A lower bound from overlapping impurity models for an acyclic C₁₁H₁₃ radical in the Hubbard model

The molecule is C₁₁H₁₃, with the SMILES [CH2]C=C(C=C)C=CC=CC=C. Its 11 carbons, numbered in that order, have one π orbital each, and the 10 bonds are 1–2–3–4–5, 6–7–8–9–10–11 and 3–6. The Hamiltonian is H = −t Σ hᵢⱼ + U Σ nᵢ↑nᵢ↓, where hᵢⱼ = Σσ (c†ᵢσ cⱼσ + h.c.) hops along a bond. Here t = 1 and U = 1, so energies are in units of t.

We bound E₀, the lowest energy of this finite lattice model with 11 π electrons, by writing H as small impurity models plus free electrons.

Bounds are rounded outwards (lower ones down, upper ones up, after a tiny safety margin that can shift even round values). Gaps and their percentages come from the printed numbers.

The Hückel levels are ±2.053, ±1.732, ±1.209, ±1, ±0.570 and 0, so 11 free electrons leave an open shell, with one in the orbital at 0. The best determinant found gives −10.433 and a Lanczos vector of spin 1/2 over 213,444 determinants gives E₀ ≤ −10.647. The difference, 0.214, serves as the correlation energy.

Let P be the spin-summed density matrix of free electrons at a temperature τ. For τ = 0.2, the best of seven tried for single atoms, the chemical potential is 0.00 and the occupations, each rounded from its full value, are over 1.99 (×3), 1.99, 1.89, 1.00, 0.11, 0.01 and under 0.01 (×3). In P, atom i is tied to just one other orbital, its bath fᵢ ∝ Σ Pᵢⱼcⱼ over j ≠ i. Since n↑n↓ = 0.5(n − 1)² + 0.5(n − 1), we take from H, for each atom, the two-orbital piece 0.5(nᵢ − 1)² − vΣσ(c†ᵢσfᵢσ + h.c.), with fᵢ normalized. What remains has no interaction, and the lowest energies of all the parts add up to a lower bound, although the fᵢ overlap. A piece's lowest energy is 0.25 − √(0.0625 + 4v²). Below, fᵢ is row i of 100P, rounded and without its smallest entries, for the first of the equivalent atoms; v is tuned; and the slack is the piece's mean in the symmetry-averaged trial state less its bound.

atoms | fᵢ ∝ | v | energy ≥ | slack
1, 5 | 84c₂ − 21c₆ − 15c₄ + 10c₈ − 4c₁₀ | 0.21 | −0.2388 | 0.053
2, 4 | 84c₁ + 48c₃ − 15c₅ − 12c₇ + 6c₉ − 4c₁₁ | 0.65 | −1.0739 | 0.012
3 | 58c₆ + 48c₂ + 48c₄ − 16c₈ + 6c₁₀ | 0.24 | −0.2913 | 0.074
6 | 65c₇ + 58c₃ − 21c₁ − 21c₅ − 21c₉ + 14c₁₁ | 0.3 | −0.4001 | 0.027
7 | 65c₆ + 60c₈ − 14c₁₀ − 12c₂ − 12c₄ | 0.26 | −0.3270 | 0.069
8 | 67c₉ + 60c₇ − 27c₁₁ − 16c₃ + 10c₁ + 10c₅ | 0.33 | −0.4558 | 0.024
9 | 67c₈ + 54c₁₀ − 21c₆ + 6c₂ + 6c₄ | 0.24 | −0.2913 | 0.067
10 | 81c₁₁ + 54c₉ − 14c₇ + 6c₃ − 4c₁ − 4c₅ | 0.49 | −0.7614 | 0.013
11 | 81c₁₀ − 27c₈ + 14c₆ − 4c₂ − 4c₄ | 0.2 | −0.2217 | 0.053

The 11 pieces add up to at least −5.374. H's one-body matrix less theirs has eigenvalues e = ±1.329, ±0.991, ±0.470, ±0.115, ±0.001 and 0, and the remainder is Σ e(n − 1) over those orbitals. With 11 electrons Σ e(n − 1) is at least −5.813, so E₀ ≥ −5.813 − 5.374 = −11.187. The 11 pieces' slacks add up to 0.457, which is 85% of the 0.54 between this and the upper bound.

With P unrounded, τ sets how far the baths reach. A piece can also be a bond with its baths (orthogonalized to it and each other), any one-body terms and tuned shares of U. Each bound is found and verified in about 0.1 s for atoms and 0.7 s for bonds, and gaps are shares of the correlation energy.

τ | neighbours' share of Σ Pᵢⱼ², i ≠ j | E₀ ≥ from 11 atoms | gap | E₀ ≥ from 10 bonds | gap
0.1 | 90% | −11.200 | 258% | −10.893 | 115%
0.2 | 92% | −11.184 | 251% | −10.875 | 107%
0.3 | 94% | −11.184 | 251% | −10.857 | 98%
0.5 | 97% | −11.276 | 294% | −10.857 | 98%
0.7 | 99% | −11.376 | 341% | −10.876 | 107%
1 | 99.6% | −11.461 | 380% | −10.906 | 121%
2 | >99.9% | −11.551 | 422% | −10.943 | 138%

At τ = 0.3, the 10 connected triples with their baths (up to six orbitals, 26 s) give E₀ ≥ −10.700, a gap of 25%. Without baths, the bounds and gaps are −13.128 (1159%) for atoms, −12.202 (727%) for bonds, −11.346 (327%) for triples and −11.032 (180%) for connected sets of four. At best, −10.700 ≤ E₀ ≤ −10.647. At other U, the best of those temperatures give:

U | best determinant | E₀ ≤ | τ | E₀ ≥ from atoms | gap | τ | E₀ ≥ from bonds | gap
0.5 | −11.775 | −11.829 | 0.1 | −12.099 | 500% | 0.2 | −11.930 | 187%
2 | −7.883 | −8.633 | 0.5 | −9.643 | 135% | 0.7 | −8.961 | 44%
4 | −4.692 | −5.885 | 1 | −7.328 | 121% | 1 | −6.267 | 32%
8 | −2.460 | −3.364 | 2 | −4.597 | 136% | 2 | −3.643 | 31%